Bounds from closed walks for the Hubbard model on a chain with four-rings and five sites per cell at n = 1

Spin-½ electrons move on an infinite one-dimensional lattice with sites A, B, C, D and E in each cell. Each cell's bonds, with the far end's cell offset in brackets, are of three types:
  α: A–E, with t = 1
  β: B–E, D–E, E–B(1), E–D(1), with t = 1
  γ: B–C, C–D, with t = 2
Coordination numbers are 1 for A, 3 for B and D, 2 for C, and 5 for E.

  H = −Σ_bonds t T_ij + Σ_sites U d_i,

with T_ij = Σ_σ (c†_iσ c_jσ + h.c.), n_i = n_i↑ + n_i↓ and d_i = n_i↑ n_i↓. Here U = 5. There is n = 1 electron per site, and e is the ground-state energy per site. What do closed walks prove about e and ⟨d⟩?

Bounds are rounded outwards (lower ones down, upper ones up). Gaps come from the printed bounds, as does the percentage after “at least”, which is rounded down.

The Langer–Mattis bound. The lattice is bipartite, with A, B and D on one side and C and E on the other, so averaging over particle–hole conjugation makes every ⟨n_iσ⟩ = ½. Then b_iσ = (2n_i,−σ − 1)c_iσ has {b, b†} = 1 and ⟨{c, b†}⟩ = 0, so c and b obey Pauli's principle as two orbitals would. Since d = (c†b + b†c)/4 + n_σ/2, H is quadratic in them apart from U/4 per site, and a level ε of the hopping matrix gives the block [[ε, 0.625], [0.625, 0]] for each spin. Filling the negative levels gives
  e ≥ 1.25 − avg √(ε² + 1.5625),
where avg is the mean over that matrix's spectrum. The Fermi sea in a staggered magnetic field ±Δ has ⟨d_i⟩ = ¼ − m_i², m_i being its staggered shift of ⟨n_i↑⟩. With |U|m² ≥ 2Δm − Δ²/|U|,
  e ≤ 1.25 + Δ²/5 − avg √(ε² + Δ²).

At wave number k the levels solve ε⁵ − (13 + 4 cos k)ε³ + 8ε = 0. Let w count the walks of j steps to each site, weighted by the product of their t. Then Σw², averaged over the start, is M_2j = avg ε^2j.
  From A, by j:
    1: 1 on E. Σw² = 1.
    2: 1 on A, B, D, B(1), D(1). Σw² = 5.
    3: 5 on E; 4 on C, C(1); 2 on E(−1), E(1). Σw² = 65.
    4: 15 on B, D, B(1), D(1); 5 on A; 2 on A(−1), B(−1), D(−1), A(1), B(2), D(2). Σw² = 949.
    5: 65 on E; 60 on C, C(1); 36 on E(−1), E(1); 8 on C(−1), C(2); 4 on E(−2), E(2). Σw² = 14177.
    6: 221 on B, D, B(1), D(1); 65 on A; 56 on B(−1), D(−1), B(2), D(2); 36 on A(−1), A(1); 4 on A(−2), B(−2), D(−2), A(2), B(3), D(3). Σw² = 214821.
  From B (and likewise D), by j:
    1: 2 on C; 1 on E(−1), E. Σw² = 6.
    2: 6 on B, D; 1 on A(−1), B(−1), D(−1), A, B(1), D(1). Σw² = 78.
    3: 24 on C; 15 on E(−1), E; 4 on C(−1), C(1); 2 on E(−2), E(1). Σw² = 1066.
    4: 78 on B, D; 25 on B(−1), D(−1), B(1), D(1); 15 on A(−1), A; 2 on A(−2), B(−2), D(−2), A(1), B(2), D(2). Σw² = 15142.
    5: 312 on C; 221 on E(−1), E; 100 on C(−1), C(1); 56 on E(−2), E(1); 8 on C(−2), C(2); 4 on E(−3), E(2). Σw² = 221458.
  From C, by j:
    1: 2 on B, D. Σw² = 8.
    2: 8 on C; 4 on E(−1), E. Σw² = 96.
    3: 24 on B, D; 4 on A(−1), B(−1), D(−1), A, B(1), D(1). Σw² = 1248.
    4: 96 on C; 60 on E(−1), E; 16 on C(−1), C(1); 8 on E(−2), E(1). Σw² = 17056.
    5: 312 on B, D; 100 on B(−1), D(−1), B(1), D(1); 60 on A(−1), A; 8 on A(−2), B(−2), D(−2), A(1), B(2), D(2). Σw² = 242272.
    6: 1248 on C; 884 on E(−1), E; 400 on C(−1), C(1); 224 on E(−2), E(1); 32 on C(−2), C(2); 16 on E(−3), E(2). Σw² = 3543328.
  From E, by j:
    1: 1 on A, B, D, B(1), D(1). Σw² = 5.
    2: 5 on E; 4 on C, C(1); 2 on E(−1), E(1). Σw² = 65.
    3: 15 on B, D, B(1), D(1); 5 on A; 2 on A(−1), B(−1), D(−1), A(1), B(2), D(2). Σw² = 949.
    4: 65 on E; 60 on C, C(1); 36 on E(−1), E(1); 8 on C(−1), C(2); 4 on E(−2), E(2). Σw² = 14177.
    5: 221 on B, D, B(1), D(1); 65 on A; 56 on B(−1), D(−1), B(2), D(2); 36 on A(−1), A(1); 4 on A(−2), B(−2), D(−2), A(2), B(3), D(3). Σw² = 214821.
Carried on to j = 6, this gives M_2 = (1 + 2 × 6 + 8 + 5)/5 = 5.2, M_4 = (5 + 2 × 78 + 96 + 65)/5 = 64.4, M_6 = (65 + 2 × 1066 + 1248 + 949)/5 = 878.8, M_8 = (949 + 2 × 15142 + 17056 + 14177)/5 = 12493.2, M_10 = 182837.2 and M_12 = 2733914.

In x = ε², the square root has negative even derivatives and positive odd ones. So Gauss's quadrature overestimates its mean, and Radau's, with an extra node at x = 0, underestimates it.
  One Gauss node, at M_2: e ≥ 1.25 − √(5.2 + 1.5625) ≥ −1.3505.
  One Radau node, at M_4/M_2 = 161/13 with weight M_2²/M_4 = 338/805, and Δ = 2: 1.25 + 0.8 − (467/805) × 2 − (338/805)√(161/13 + 4) gives e ≤ −0.8098.
More nodes are zeros of the orthogonal polynomials P_(j+1) = εP_j − a_j P_(j−1), with a_j = 5.2, 467/65, 13200/6071, 810043/154110, ≈5.6808, ≈1.5025. Numbers marked ≈ are rounded from exact fractions, which the later steps use. An equation with ≈ has rounded coefficients, and the nodes solve the exact one. Each sum is of weight × square root, and its bound is certified from unrounded values.
  Gauss, to M_6: 467x² − 6799x + 5280 = 0 at 0.82312 and 13.73576; 0.66104 × 1.54455 + 0.33896 × 3.91130 ≈ 2.34678, so e ≥ −1.0968.
  Radau, to M_8, Δ = 1.9: 330x² − 6539x + 25213 = 0 at 5.24313 and 14.57202; 0.49428 × 1.90000 + 0.23255 × 2.97542 + 0.27317 × 4.26404 ≈ 2.79587, so e ≤ −0.8238.
  Gauss, to M_10: x³ − 25.496x² + 159.11x − 64.228 ≈ 0 at 0.433240, 9.567589 and 15.495119; 0.598376 × 1.412707 + 0.216355 × 3.336179 + 0.185269 × 4.130087 ≈ 2.332306, so e ≥ −1.0824.
  Radau, to M_12, Δ = 1.9: x³ − 26.998x² + 188.88x − 179.02 ≈ 0 at 1.11952, 10.19708 and 15.68181; 0.31694 × 1.90000 + 0.29546 × 2.17475 + 0.22044 × 3.71579 + 0.16716 × 4.39224 ≈ 2.79805, so e ≤ −0.8260.
Walks of 16 steps give −1.0815 ≤ e ≤ −0.8261, and of 24 or 32 steps give −1.0810 ≤ e ≤ −0.8261, in <0.1 s. By Radau's rule the lower formula is at most −1.0809.

Anderson's bound instead spreads one cell of H − μN over equivalent terms of an operator h on the sites A0 E0 B1 C1 D1 E1, numbered from 1, and takes its lowest level over all particle numbers. Sites are named by position, so B1 is site B of cell 1. The best weights, at μ = 2.5, round to
  h = −T_12 − 2.6(T_23 + T_25)/2 − 1.4(T_36 + T_56)/2 − 4(T_34 + T_45)/2 + 5 d_1 + 10(d_3 + d_5)/2 + 5 d_4 + 5.25 d_2 − 0.25 d_6 − 2.5 n_1 − 5(n_3 + n_5)/2 − 2.5 n_4 − 2.62 n_2 + 0.12 n_6.
With 0, 1, 2, … electrons the lowest levels are about 0.00, −6.02, −11.23, −14.19, −16.07, −17.455, −17.459, −17.464, −16.08, −14.20, −11.23, −6.02, 0.00. The proved minimum gives e ≥ [−17.4645 + 2.5 × 5]/5 = −0.9929. A separate certificate, not shown, has less rounded coefficients, and its own minimum over all particle numbers gives −0.9919.
Below, U varies, and the best bounds' gap is relative to |upper bound|.
U | Langer–Mattis | cluster | upper bound | gap
1.25 | −1.5027 | −1.4991 | −1.4302 | 4.8%
2.5 | −1.3302 | −1.2924 | −1.1740 | 10%
5 | −1.0810 | −0.9919 | −0.8261 | 20%
10 | −0.7713 | −0.6549 | −0.4855 | 35%
20 | −0.4688 | −0.3738 | −0.2553 | 46%
The cluster is better in every row. At large U the two formulas tend to −10.4/|U| and −5.2/|U|.

At U = 5, a matrix-product state of bond dimension 100 improves the upper bound to −0.9379, so at least 43% of the gap between the two 32-step bounds lies on the upper side. Thus −0.9919 ≤ e ≤ −0.9379. The lower bound comes from the separate certificate for the cluster. Since e is concave in U with slope ⟨d⟩, the chord to U = 10 gives ⟨d⟩ ≥ (−0.6549 + 0.9379)/5 ≥ 0.056, and that to U = 2.5 gives ⟨d⟩ ≤ (−0.9379 + 1.2924)/2.5 ≤ 0.142. Uncertified, the lower formula's slope is 0.082, and the best trial state has 0.100.